Two-sided bounds for a Dirac particle in the sech well

In the continuum in three dimensions (ħ = c = 1, unit mass), the radial Dirac equations are G′ + κG/r = (1 + E − V)F and F′ − κF/r = (1 − E + V)G, with V = −1.2 sech(0.4r). Bound the lowest level above −1 for κ = −3 (3d5/2), κ = 2 (3d3/2) and κ = −4 (4f7/2). Errors are relative to the binding energy 1 − E.

Bounds are rounded outwards (lower ones down, upper ones up). Errors come from the printed numbers.

Eliminating F shows that Q = ∫[(G′ + κG/r)²/(1 + E − V) + (1 − E + V)G²] dr vanishes on an eigenfunction. Its denominator is positive for E > −1, as V ≤ 0. Completing the square with any guess y(r) for −F/G gives Q ≥ ∫(1 + y²)(L − E)G² dr, where L = V + (1 − y² + y′ − 2κy/r)/(1 + y²). So E ≥ inf L. Since Q falls as E rises, any G with Q < 0 at a trial energy under 1 puts a level below it (Talman's minimax). Averages are taken in G². From a simple start, and with coefficients from convex optimization, each step adds the term that does best and can be rounded and proved in interval arithmetic, with near ties going to the shorter formula. A few of the others, picked by rank, are compared with it, using unrounded and uncertified optima. The tables give L at a few radii, the lower bound's error, and the time to round and prove it. Errors are measured from the middle of a validated node count's interval.

Take κ = −3 (3d5/2).
1. With y = 0.38, L = V + (0.8556 + 2.28/r)/1.1444 ≥ 0.747, tightest at r ≈ 3.0 and ∞.
2. Adding r/(25 + r²) removes 66% of the error. That gain would be 90% as large with r e^(−0.2r) and 1.4% with 1/(10 + r). The constant drops out. With y = 4r/(25 + r²), y′ + 6y/r = 20(35 + r²)/(25 + r²)² and L ≥ 0.79, tightest at r ≈ 3.3.
3. Adding r/(100 + r²) removes 95% of the error. That gain would be 85% as large with r e^(−0.1r) and 1.6% with r/(0.2 + r). With y = 2.17r/(25 + r²) + 5.99r/(100 + r²), y′ + 6y/r = 10.85(35 + r²)/(25 + r²)² + 29.95(140 + r²)/(100 + r²)² and L ≥ 0.8116, tightest at r ≈ 3.1.
4. Adding r/√(100 + r²) removes 68% of the error. That gain would be 86% as large with r/(10 + r) and 2.2% with r e^(−2r). With y = 1.9r/(25 + r²) + 9.3r/(100 + r²) − 0.236r/√(100 + r²), y′ + 6y/r = 9.5(35 + r²)/(25 + r²)² + 46.5(140 + r²)/(100 + r²)² − 0.472(350 + 3r²)/(100 + r²)^(3/2) and L ≥ 0.81231, tightest at r ≈ 2.9 and 5.7.
A node count gives 0.812643 < E < 0.812644.
step | L(1) | L(2.5) | L(3.7) | L(5.2) | L(8) | error | time
1 | 1.630 | 0.767 | 0.767 | 0.836 | 0.899 | 35% | 20 ms
2 | 0.884 | 0.803 | 0.793 | 0.824 | 0.895 | 12% | 60 ms
3 | 0.8220 | 0.8124 | 0.8120 | 0.8132 | 0.8118 | 0.56% | 0.1 s
4 | 0.81577 | 0.81241 | 0.81250 | 0.81240 | 0.81641 | 0.18% | 0.3 s
G = r³ e^(−0.89r) has ⟨V⟩ ≈ −0.525468 and ⟨0.89²/(1.8162 − V)⟩ ≈ 0.341646, whose sum is below −0.1838, so E ≤ 0.8162 (1.9%). G = r³ e^(−1.05√(r² + 4)) has ⟨V⟩ ≈ −0.5420988 and ⟨(1.05r/√(4 + r²))²/(1.81282 − V)⟩ ≈ 0.3549089, whose sum is below −0.18718, so E ≤ 0.81282 (0.094%). The Schrödinger equation gives about 0.8511, rest mass included, which these bounds exclude even without the node count.

Take κ = 2 (3d3/2).
1. With y = −1.7/r + 0.28, y′ − 4y/r = 8.5/r² − 1.12/r and L ≥ 0.712, tightest at r ≈ 3.1.
2. Adding e^(−0.5r) removes 90% of the error. That gain would be 98% as large with r e^(−0.1r). With y = −1.2/r + 0.33 − 1.039e^(−0.5r), y′ − 4y/r = 6/r² − 1.32/r + 0.5195(8 + r)e^(−0.5r)/r and L ≥ 0.763, tightest at r ≈ 1.7 and 4.0.
3. Adding r/(100 + r²) removes 88% of the error. That gain would be 94% as large with r e^(−0.1r). With y = −1.55/r + 0.177 − 0.3894e^(−0.5r) + 4.48r/(100 + r²), y′ − 4y/r = 7.75/r² − 0.708/r + 0.1947(8 + r)e^(−0.5r)/r − 22.4(60 + r²)/(100 + r²)² and L ≥ 0.76779, tightest at r ≈ 1.7, 3.6 and 9.0.
A node count gives 0.768445 < E < 0.768446.
step | L(1) | L(2.2) | L(3.3) | L(4.8) | L(7) | error | time
1 | 1.000 | 0.763 | 0.715 | 0.779 | 0.865 | 24% | 0.1 s
2 | 0.8174 | 0.7676 | 0.7656 | 0.7662 | 0.7908 | 2.4% | 0.1 s
3 | 0.7812 | 0.76825 | 0.76785 | 0.76856 | 0.76867 | 0.28% | 0.4 s
G = r³ e^(−0.93r) has ⟨V⟩ ≈ −0.551780 and ⟨(5/r − 0.93)²/(1.7732 − V)⟩ ≈ 0.324965, whose sum is below −0.2268, so E ≤ 0.7732 (2.1%). G = r^3.87 e^(−1.21r) has ⟨V⟩ ≈ −0.5694243 and ⟨(5.87/r − 1.21)²/(1.76864 − V)⟩ ≈ 0.3380633, whose sum is below −0.23136, so E ≤ 0.76864 (0.084%).

Take κ = −4 (4f7/2).
1. With y = 3.8r/(25 + r²), y′ + 8y/r = 3.8(225 + 7r²)/(25 + r²)² and L ≥ 0.9593, tightest at r ≈ 4.7.
2. Adding r/(100 + r²) removes 81% of the error. That gain would be 89% as large with r e^(−0.1r). With y = 2.7r/(25 + r²) + 2.78r/(100 + r²), y′ + 8y/r = 2.7(225 + 7r²)/(25 + r²)² + 2.78(900 + 7r²)/(100 + r²)² and L ≥ 0.9703, tightest at r ≈ 4.1 and 14.
3. Adding r e^(−0.05r) removes 82% of the error. That gain would be 98% as large with r/(400 + r²). With y = 2.36r/(25 + r²) + 6r/(100 + r²) − 0.02406r e^(−0.05r), y′ + 8y/r = 2.36(225 + 7r²)/(25 + r²)² + 6(900 + 7r²)/(100 + r²)² + 0.001203(r − 180)e^(−0.05r) and L ≥ 0.97238, tightest at r ≈ 3.9 and 7.3.
A node count gives 0.972823 < E < 0.972824.
step | L(2) | L(3.6) | L(5.1) | L(7.4) | L(10) | error | time
1 | 1.0439 | 0.9686 | 0.9603 | 0.9781 | 0.9928 | 50% | 50 ms
2 | 0.9878 | 0.9709 | 0.9717 | 0.9746 | 0.9729 | 9.3% | 0.1 s
3 | 0.97564 | 0.97243 | 0.97256 | 0.97239 | 0.97445 | 1.6% | 0.2 s
G = r⁴ e^(−0.84r) has ⟨V⟩ ≈ −0.3341035 and ⟨0.84²/(1.97373 − V)⟩ ≈ 0.3078316, whose sum is below −0.02627, so E ≤ 0.97373 (3.3%).

Without the node counts, the best bounds above put E(2) − E(−3) between −0.0451 and −0.0436, which fixes the sign of this spin–orbit splitting, and E(−4) − E(2) between 0.2037 and 0.2060.